Temple and Schur bounds for Fe₄ as a sulfide-bridged cubane

Sites 1, 2, 3 are Fe²⁺ (s = 2); site 4 is Fe³⁺ (s = 5/2). H = Σ J Sᵢ·Sⱼ over 6 bonds (model values, cm⁻¹):
J = 230 on 2–4
J = 200 on 1–4, 3–4
J = 50 on 1–2, 1–3, 2–3
Bound E(S), the lowest energy of total spin S, and find the ground state's spin.

Bounds are rounded outwards (lower ones down, upper ones up), and the squared elements w and the terms of Schur's sum are rounded up. Errors and differences come from the printed numbers.

With S(…) summing spins, H is H₀ = 50 S₁·S₃ + 50 S(1,3)·S₂ + 200 S(1,2,3)·S₄ plus V = 30 S₂·S₄. If S(1,3) and S(1,2,3) have spins a and b, H₀ has Kambe's levels ε = −75 b(b+1) + 100 S(S+1) − 1325. Also 30 S₂·S₄ ≥ −30×2×(5/2 + 1) = −210.

By Weyl, a sector's nth level is at least its nth ε − 210; ρ is this bound for n = 2. Its first Kambe state has ⟨H⟩ = η ≥ E, where each bond of V adds J × projection factors × the dot product of the groups it joins. V's squared elements w to other states follow from 6j symbols, and only nonzero ones are listed. Temple gives E ≥ η − Σw/(ρ − η) if η < ρ. The Schur complement gives E ≥ L if L < ρ and Σ w/(ε − 210 − L) ≤ η − L.

S = 7/2, 18 multiplets: (a, b) = (4, 6) at ε = −2900, (3, 5) at −2000, (4, 5) at −2000, (2, 4) at −1250, …
  η = −2900 + 30×(1/3)×(−35/2) = −3075, and ρ = −2210.
  To (4, 5) at −2000: w = 30²×455/198 < 2069
  Temple: E ≥ −3075 − 2069/865 ≥ −3077.40.
  Schur: L = −3077.39 works, as 2069/867.39 ≤ 2.386 ≤ 2.39.

S = 5/2, 18 multiplets: (a, b) = (3, 5) at ε = −2700, (4, 5) at −2700, (2, 4) at −1950, (3, 4) at −1950, …
  η = −2700 + 30×(2/5)×(−15) = −2880. The lowest ε is degenerate, so Weyl's E ≥ −2910 stands.

Diagonalization certifies −3077.10732 ≤ E(7/2) ≤ −3077.10731. Errors from that upper end, relative to η − E ≈ −3075 + 3077.10731 = 2.10731, with Schur and Ritz keeping the lowest Kambe states exactly:
  Weyl: ≥ −3110 (1561%)
  Temple: ≥ −3077.40 (14%)
  1 state: ≥ −3077.39 (13%), ≤ −3075 (100%)
  3 states: ≥ −3077.10818 (0.041%), ≤ −3077.0994 (0.38%)
  6 states: ≥ −3077.10733 (<0.01%), ≤ −3077.10729 (<0.01%)
Second-order perturbation theory, −3075 − 2069/900 ≈ −3077.30, is too low by 9.1% of η − E.

For other spins Weyl gives E(3/2) ≥ −2660 from (2, 4), E(1/2) ≥ −2360 from (1, 3), E(9/2) ≥ −2210 from (4, 6), and no less for the rest. So S = 7/2 is lowest, by between −2910 + 3077.10731 = 167.10731 and −2880 + 3077.10732 = 197.10732 cm⁻¹.